Five impenetrable particles of unequal masses

Point particles of masses 1, 1, 6, 6 and 6 keep that order in a hard box of length 1. H = −Σ(1/mᵢ)∂ᵢ², and ψ vanishes at every contact, so this is a billiard in a 5-simplex. Bound its ground energy E, in units of π².

Bounds are rounded outwards (lower ones down, upper ones up). Percentages come from the printed bounds.

Equal masses m are free fermions with E = 55/m, and adding mass lowers E, so 55/6 ≤ E ≤ 55.

Let s₀, …, s₅ be the gaps. Their product φ is positive, and its local energy Hφ/φ, whose minimum is a lower bound (Barta), is 2/(s₀s₁) + 2/(s₁s₂) + 1/(3s₂s₃) + 1/(3s₃s₄) + 1/(3s₄s₅). Apply AM–GM with the weights (8, 7, 3, 3, 4)/25. The resulting monomial is least at s = (8, 15, 10, 6, 7, 4)/50, so π²E ≥ 8×25³/(4⁴·6⁶·7¹⁴·8¹⁶·10¹⁰·15¹⁵·18⁶·24⁴)^(1/25), or E ≥ 13.82.

Dropping the kinetic energy of every (k + 1)-th particle turns it into a wall that may stand anywhere. A block between walls costs e/length², and by Hölder the blocks together cost at least (Σ∛e)³. Unequal blocks are triangles and tetrahedra, certified by finite elements. Their e and all cube roots are rounded down.

k | frozen particles | blocks' masses and e | cost
1 | 1, 3, 5 | (1) 1; (6) 1/6 | (1 + 0.550)³ ≥ 3.723
1 | 2, 4 | (1) 1; (6) 1/6; (6) 1/6 | (1 + 0.550 + 0.550)³ ≥ 9.261
2 | 1, 4 | (1, 6) 2.475; (6) 1/6 | (1.352 + 0.550)³ ≥ 6.880
2 | 2, 5 | (1) 1; (6, 6) 5/6 | (1 + 0.941)³ ≥ 7.312
2 | 3 | (1, 1) 5; (6, 6) 5/6 | (1.709 + 0.941)³ ≥ 18.60
3 | 1, 5 | (1, 6, 6) 5.220 | (1.734)³ ≥ 5.213
3 | 2 | (1) 1; (6, 6, 6) 7/3 | (1 + 1.326)³ ≥ 12.58
3 | 3 | (1, 1) 5; (6, 6) 5/6 | (1.709 + 0.941)³ ≥ 18.60
3 | 4 | (1, 1, 6) 8.718; (6) 1/6 | (2.058 + 0.550)³ ≥ 17.73

Each particle moves in k of its k + 1 rows, so E ≥ 3.723 + 9.261 ≥ 12.98, E ≥ (6.880 + 7.312 + 18.60)/2 ≥ 16.39 and E ≥ (5.213 + 12.58 + 18.60 + 17.73)/3 ≥ 18.04. From above, try Πsᵃ, with a power a for each gap.

gap | adjacent Σ1/m | a | Σ(1/m)/(2a − 1) | mean s
s₀ | 1 | 7/4 | 2/5 | 4.5/24.5 = 0.184
s₁ | 1 + 1 = 2 | 9/4 | 4/7 | 5.5/24.5 = 0.224
s₂ | 1 + 1/6 = 7/6 | 7/4 | 7/15 | 4.5/24.5 = 0.184
s₃ | 1/6 + 1/6 = 1/3 | 5/4 | 2/9 | 3.5/24.5 = 0.143
s₄ | 1/6 + 1/6 = 1/3 | 5/4 | 2/9 | 3.5/24.5 = 0.143
s₅ | 1/6 | 1 | 1/6 | 3/24.5 = 0.122

With Σ(2a + 1) = 24.5 and the fourth column's sum, Dirichlet's integral gives π²E ≤ 23.5×22.5×(1291/630)/4. A polynomial factor improves on it:

degree | terms | E ≤ | excess over 18.60 | time
0 | 1 | 27.45 | 48% | 5 ms
1 | 6 | 26.57 | 43% | 5 ms
2 | 21 | 24.88 | 34% | 8 ms
3 | 56 | 24.02 | 29% | 10 ms

So 18.60 ≤ E ≤ 24.02, where the lower bound is the cost of freezing particle 3, since each row is a bound by itself. The last trial state has the mean gaps (0.190, 0.241, 0.200, 0.132, 0.131, 0.106).